Rydberg blockade on a 22-site patch of the kagome lattice, at detuning Δ = −1

22 atoms sit on a triangular grid of spacing 1 (dots are empty):
   .   1   .   2   .   .
 .   .   3   4   5   6   7
   .   .   8   .   9   .
 .  10  11  12  13   .   .
   .  14   .  15   .   .
16  17  18  19  20  21   .
  22   .   .   .   .   .
A radius of 2.3 blockades 88 pairs. No such pair may be doubly excited. In units of half the Rabi frequency, H = −Σ σˣᵢ − Δk on the allowed configurations, where k counts excited atoms and Δ = −1. Bound the lowest energy E₀.

Bounds, including those on Hψ/ψ, ⟨k⟩ and the cliques' levels, are rounded outwards (lower ones down, upper ones up). Widths come from the printed bounds.

Keeping the blockade only inside the cliques {1,2,4}, {3,8,10,11,12}, {5,6,7,9}, {13,15,19,20,21}, {14,16,17,18,22} enlarges the space, which can only lower the energy. Each clique is then a superatom whose drive grows as √size, with lowest level −(−1 + √(1 + 4×5))/2 > −1.792, −(−1 + √(1 + 4×4))/2 > −1.562 and −(−1 + √(1 + 4×3))/2 > −1.303, so E₀ ≥ −3×1.792 − 1.562 − 1.303 = −8.241.

Off-diagonal elements are ≤ 0, so E₀ ≥ min Hψ/ψ for any ψ > 0 (Barta). The N(k) configurations with k excitations leave at most F(k) atoms free to be excited. Take ψ = 0.38ᵏ. Then Hψ/ψ (last column) is lowest for an excited set that leaves the most free:
k | N | such a set | its free atoms | F | −k/0.38 + k − 0.38F ≥
0 | 1 | {} | {1…22} | 22 | −8.36
1 | 22 | {7} | {1,2,3,4,8,10…22} | 18 | −8.48
2 | 143 | {1,7} | {10…22} | 13 | −8.21
3 | 337 | {1,10,22} | {5,6,7,9,13,15,19,20,21} | 9 | −8.32
4 | 282 | {1,7,10,22} | {13,15,19,20,21} | 5 | −8.43
5 | 54 | {1,5,10,15,22} | {} | 0 | −8.16
So this ψ gives E₀ ≥ −8.48. From above, ψ = 0.35ᵏ weights the rows by N×0.1225ᵏ ≈ 1, 2.70, 2.15, 0.619, 0.0635, 0.00149. The unrounded weights give ⟨k⟩ ≥ 1.395, so E₀ ≤ −(−1 + 2/0.35)⟨k⟩ ≤ −6.57.

Now let ψ be any function of k. Barta gives E₀ ≥ −8.33 if every ratio r(k) = ψ(k+1)/ψ(k) has F(k)r(k) ≤ 8.33 + k − k/r(k−1). Rounding each down:
  r(0) = 8.33/22 → 0.37863
  r(1) = (8.33 + 1 − 1/0.37863)/18 → 0.3716
  r(2) = (8.33 + 2 − 2/0.3716)/13 → 0.3806
  r(3) = (8.33 + 3 − 3/0.3806)/9 → 0.38307
  r(4) = (8.33 + 4 − 4/0.38307)/5 → 0.3776
and finally 8.33 + 5 − 5/0.3776 ≈ 0.088 ≥ 0. This is a tridiagonal eigenproblem with squared off-diagonals (k+1)F(k) = 22, 36, 39, 36, 25. Rayleigh's upper bound replaces F(k) by its mean (k+1)N(k+1)/N(k), giving 22, 2²×143/22 ≈ 26.0, 3²×337/143 ≈ 21.2, 4²×282/337 ≈ 13.4, 5²×54/282 ≈ 4.79.

Barta's and Rayleigh's bounds, each optimized separately, with parameters counted after symmetry and widths relative to the 6.7728 that driving provably gains:
  ψ(k), from the two tridiagonal eigenvalues (5 parameters): [−8.3291, −6.6153], 25%
  a factor per excited atom (22 parameters): [−7.9349, −6.7565], 17%
  × a function of k (26 parameters): [−7.2763, −6.7613], 7.6%
  × a factor per free atom (44 parameters, 0.4 s): [−6.8501, −6.7724], 1.1%
  eigenvector (all 839 configurations): [−6.7729, −6.7728]

Elsewhere ψ(k) gives [−4.52, −3.98] at Δ = −4, [−10.57, −8.13] at Δ = 0, [−16.83, −13.10] at Δ = 2 and [−101.23, −100.24] at Δ = 20. For large Δ the ends approach −5Δ − 25/Δ and −5Δ − 4.79/Δ.